Sums of squares for the XXZ chain

Each site n ∈ ℤ has a spin ½, with Pauli matrices Xₙ, Yₙ, Zₙ, and

H = Σₙ [XₙXₙ₊₁ + YₙYₙ₊₁ − 0.5 ZₙZₙ₊₁].

Bound the ground-state energy per site, e, by writing H as a constant plus squares.

Bounds are rounded outwards (lower ones down, upper ones up), but values after ≈ are rounded to the nearest. Gaps come from the printed numbers.

Term by term, e ≥ −2.5. Anticommuting terms do better: (X₁X₂ + Y₂Y₃)² = 2, which leaves −0.5Z₁Z₂, so e ≥ −0.5 − √2 ≥ −1.915.

A square A†A has a nonnegative mean, and a Pauli string's lies in [−1, 1]. Write ≃ for equality once summed over translates.
A = 10 + 2X₁X₂ + 8Y₁Y₂ − 3Z₁Z₂ + 5X₂X₃ − X₁X₃ has A†A = 203 + 78X₁X₂ + 172Y₁Y₂ − 92Z₁Z₂ + 96X₂X₃ ≃ 203 + 174X₁X₂ + 172Y₁Y₂ − 92Z₁Z₂.
The summand of H is then ≃ (1/174) A†A − 7/6 + (1/87) Y₁Y₂ + (5/174) Z₁Z₂, so e ≥ −7/6 − 1/87 − 5/174 = −35/29 ≈ −1.2069.

A better choice:
B = 10 + 8X₁X₂ + 4Y₁Y₂ − 4Z₁Z₂ + 5Y₂Y₃ has B†B = 221 + 192X₁X₂ + 144Y₁Y₂ − 144Z₁Z₂ + 100Y₂Y₃ + 40Y₁Y₃ ≃ 221 + 192X₁X₂ + 244Y₁Y₂ − 144Z₁Z₂ + 40Y₁Y₃.
C = 8 + 10Y₁Y₂ − 4Z₁Z₂ + 7X₂X₃ − 3Y₂Y₃ has C†C = 238 + 80X₁X₂ + 160Y₁Y₂ − 64Z₁Z₂ + 112X₂X₃ − 48Y₂Y₃ + 42Z₂Z₃ − 60Y₁Y₃ ≃ 238 + 192X₁X₂ + 112Y₁Y₂ − 22Z₁Z₂ − 60Y₁Y₃.
The summand of H is then ≃ 0.00316 B†B + 0.00205 C†C − 1.18626 − 0.00032 X₁X₂ − 0.00064 Y₁Y₂ + 0.00014 Z₁Z₂ − 0.0034 Y₁Y₃, so e ≥ −1.18626 − 0.00032 − 0.00064 − 0.00014 − 0.0034 = −1.19076.

Matrix-product states of bond dimension χ give e ≤ −1.088 (χ = 2), −1.096 (χ = 4), −1.0979 (χ = 8) and −1.0980 (χ = 16 to 32). From its unrounded means, the best has ⟨B†B⟩ = 11.54 and ⟨C†C⟩ = 25.75. With their weights these contribute 0.0365 + 0.0528 = 0.0893 to its excess of about 0.0928 over −1.19076, and the leftover strings the rest. The best product state found has −1.0000, which puts the correlation energy at about 0.0980. Gaps to −1.0980 below are fractions of that.

A semidefinite program finds the best squares built from all strings, of limited length, in a window of sites, with leftover terms of H bounded by their size:

most factors | most sites spanned | window | strings | e ≥ | gap | time
1 | 1 | 4 | 13 | −2.5 | 14× | 0.02 s
1 | 1 | 12 | 37 | −2.5 | 14× | 0.02 s
2 | 2 | 4 | 40 | −1.187 | 91% | 0.02 s
2 | 2 | 10 | 112 | −1.127 | 30% | 0.06 s
2 | 3 | 6 | 100 | −1.137 | 40% | 0.06 s
3 | 3 | 4 | 112 | −1.187 | 91% | 0.05 s
3 | 3 | 6 | 208 | −1.137 | 40% | 0.2 s
2 | 3 | 10 | 184 | −1.114 | 16% | 0.3 s
3 | 3 | 8 | 304 | −1.120 | 22% | 1 s
3 | 3 | 12 | 496 | −1.1079 | 10% | 7 s
3 | 4 | 6 | 397 | −1.137 | 40% | 0.4 s
4 | 4 | 6 | 640 | −1.137 | 40% | 2 s

So −1.1079 ≤ e ≤ −1.0980. The lower bound comes from the row (3, 3, 12), by a separate certificate that is not printed. The row (2, 3, 10) falls from −1.114 to −1.128 when the squares may not use Zₙ anywhere, −1.123 without XₙYₙ₊₁, −1.123 without YₙXₙ₊₁, −1.120 without ZₙZₙ₊₁, −1.120 without XₙXₙ₊₁, −1.120 without YₙYₙ₊₁, −1.120 without the identity and −1.119 without YₙYₙ₊₂. Other strings, which it uses no more than these, were not tested.

uncertified mean | best row's optimum | trial state
XₙXₙ₊₁ | −0.629 | −0.636
YₙYₙ₊₁ | −0.629 | −0.607
ZₙZₙ₊₁ | −0.301 | −0.289
YₙYₙ₊₂ | 0.503 | 0.476